Exactly solvable pieces for the mixed-spin (1/2, 1) Heisenberg model on a modulated square lattice, J = (1, 1/2, 2/3)

Spins 1/2 (A sites) and 1 (B sites) sit on an infinite square lattice with a periodic pattern of couplings. Its 2D cell has eight sites (A1 to A4, B1 to B4), and B2(−1,0) is B2 shifted by (−1,0) cells. Each cell's 16 bonds form three symmetry classes:
class 1, J₁ = 1: A1–A2, A1–A4, A2–A3, A3–A4 (making squares)
class 2, J₂ = 1/2: A1–B2(−1,0), A1–B3, A2–B1, A2–B4(0,−1), A3–B2, A3–B3(1,0), A4–B1(0,1), A4–B4 (making squares)
class 3, J₃ = 2/3: B1–B2(−1,−1), B1–B3, B2–B4, B3–B4(−1,−1) (making squares)
H = Σ J Sᵢ·Sⱼ counts each bond once, with ħ = 1. Bound the ground-state energy per site, e.

Decimal bounds are rounded outwards (lower ones down, upper ones up). Gaps and percentages come from the printed numbers.

Let cₖ be the mean of ⟨S·S⟩ over class k. The classes have 1/2, 1 and 1/2 bonds per site, so e = (1/2)c₁ + (1/2)c₂ + (1/3)c₃. An operator inequality on a small piece, averaged over its symmetry copies, constrains c₁, c₂ and c₃ in any state. Minimizing e under such constraints gives a lower bound. A piece's sites are numbered as listed, and a sum of spins shares its letter with its quantum number.

Single bonds allow −3/4 ≤ c₁ ≤ 1/4 for spins 1/2 and 1/2, −1 ≤ c₂ ≤ 1/2 for spins 1/2 and 1 and −2 ≤ c₃ ≤ 1 for spins 1 and 1, so e ≥ −37/24, with the optimum c = (−3/4, −1, −2).

Stars.
(a) On the three-arm star {A1, A2, A4, B3}, K = S₂+S₃+S₄ and T = S₁+K give S₁·K = (1/2)T(T+1) − (1/2)K(K+1) − 3/8, with minimum −3/2 at (K, T) = (2, 3/2) (next −1 at (1, 1/2), then 0 at (0, 1/2)). Its bonds 1–2, 1–3 (class 1) and 1–4 (class 2) give 2c₁ + c₂ ≥ −3/2, which the last optimum's −5/2 violates.
(b) On the three-arm star {B1, A2, B3, B2(−1,−1)}, K = S₂+S₃+S₄ and T = S₁+K give S₁·K = (1/2)T(T+1) − (1/2)K(K+1) − 1, with minimum −7/2 at (K, T) = (5/2, 3/2) (next −5/2 at (3/2, 1/2)). Its bonds 1–2 (class 2) and 1–3, 1–4 (class 3) give c₂ + 2c₃ ≥ −7/2, which the last optimum's −5 violates.
(c) On the four-arm star {A1, A2, A4, B3, B2(−1,0)}, K = S₂+S₃+S₄+S₅ and T = S₁+K give S₁·K = (1/2)T(T+1) − (1/2)K(K+1) − 3/8, with minimum −2 at (K, T) = (3, 5/2) (next −3/2 at (2, 3/2), then −1 at (1, 1/2)). Its bonds 1–2, 1–3 (class 1) and 1–4, 1–5 (class 2) give 2c₁ + 2c₂ ≥ −2, which the last optimum's −7/2 violates.
By (a), (b) and (c), e = (1/6)(2c₁ + c₂) + (1/6)(c₂ + 2c₃) + (1/12)(2c₁ + 2c₂) ≥ −1/4 − 7/12 − 1/6 = −1, now at c = (−1/2, −1/2, −3/2).

Complete multipartite pieces.
(d) On the square {A1, A3, A2, A4} (opposite corners first), K = S₁+S₂, L = S₃+S₄ and T = K+L give K·L = (1/2)T(T+1) − (1/2)L(L+1) − (1/2)K(K+1), with minimum −2 at (K, L, T) = (1, 1, 0) (next −1 at (1, 1, 1)). Its four bonds of class 1 give 4c₁ ≥ −2, which the last optimum's −2 just meets.
They gain nothing, as c = (−1/2, −1/2, −3/2) still satisfies all 4 inequalities kept for these pieces. The others aren't listed here.

Trial states give upper bounds.
Put A2, A4, B2 and B3 down and A1, A3, B1 and B4 up in every cell. Then 4 of 4, 8 of 8 and 4 of 4 bonds are antiparallel, so c = (−1/4, −1/2, −1) and e ≤ −17/24 < −0.7083.
On each antiparallel bond, with i up and j down, now apply exp(−2iθ SˣᵢSʸⱼ), and write s = sin θ, u = cos θ. These gates commute, and a partner of spin S shortens a site's mean spin by u^(2S). Summing 2S over a site's partners gives m = 6. With g = uᵐ⁻¹, a gated bond's ⟨S·S⟩ is multiplied by gᵢgⱼ + s(gᵢ + gⱼ):
  c₁ = −(1/4)u¹⁰ − (1/2)su⁵
  c₂ = −(1/2)u¹⁰ − su⁵
  c₃ = −u¹⁰ − 2su⁵
At s = 0.18, c ≈ (−0.2949, −0.5899, −1.1797) and e ≤ −0.8356.
Or isolate the square {A1, A3, A2, A4} and the square {B1, B4(−1,−1), B3, B2(−1,−1)}, repeated in every cell. Rotation-averaged ground states make all other bonds vanish. On {A1, A3, A2, A4}, the levels are those of (d). On {B1, B4(−1,−1), B3, B2(−1,−1)}, K = S₁+S₂, L = S₃+S₄ and T = K+L give (2/3)K·L = (1/3)T(T+1) − (1/3)L(L+1) − (1/3)K(K+1), with minimum −4 at (K, L, T) = (2, 2, 0). So e ≤ (−2 − 4)/8 = −3/4 = −0.75.

Each row keeps the pieces above it, except in the last column. Gaps run from the exact fractions above to the −0.8356 of the gated state, relative to its magnitude.
pieces added | inequalities kept for these pieces (the strongest for each left side) | e ≥ | gap | e ≥ from these and single bonds
single bonds | 6 | −1.5417 | 84% | −1.5417
stars | 9 | −1.0000 | 20% | −1.0000
complete multipartite pieces | 4 | −1.0000 | 20% | −1.1250
The last column also rests on:
  4c₂ ≥ −3, from equal weights on the square {A1, A3(−1,0), B3, B2(−1,0)} (opposite corners first)
  4c₃ ≥ −6, from equal weights on the square {B1, B4(−1,−1), B3, B2(−1,−1)} (opposite corners first)
  for complete multipartite pieces, e = (1/8)(4c₁) + (1/8)(4c₂) + (1/12)(4c₃) ≥ −1/4 − 3/8 − 1/2 = −9/8
Of the inequalities kept in all rows together, seven aren't printed above, as no bound in the table needs them.

So −1.0000 ≤ e ≤ −0.8356. The gated state leaves slack 0.3203 in (a), 0.5507 in (b) and 0.2304 in (c). Multiplied by 1/6, 1/6 and 1/12, that is 32%, 56% and 12% of the gap of 0.1644. With e ≤ −0.8356, single bonds and the lettered inequalities force −0.500 ≤ c₁ ≤ 0.163; c₂ ≤ −0.006; −1.747 ≤ c₃ ≤ −1.006. Separable pairs have c₃ ≥ −1, so there are entangled bonds in class 3.

Varying J₂ alone also uses:
  2c₂ ≥ −3/2, from equal weights on the two-arm star {A1, B3, B2(−1,0)}
  2c₃ ≥ −3, from equal weights on the two-arm star {B1, B3, B2(−1,−1)}
  2c₂ + 2c₃ ≥ −4, from equal weights on the four-arm star {B1, A2, A4(0,−1), B3, B2(−1,−1)}
The bound is then a broken line:
J₂ | optimal c | e ≥
0 to 5/6 | (−1/2, −1/2, −3/2) | −3/4 − (1/2)J₂
5/6 to 2 | (−1/4, −3/4, −5/4) | −13/24 − (3/4)J₂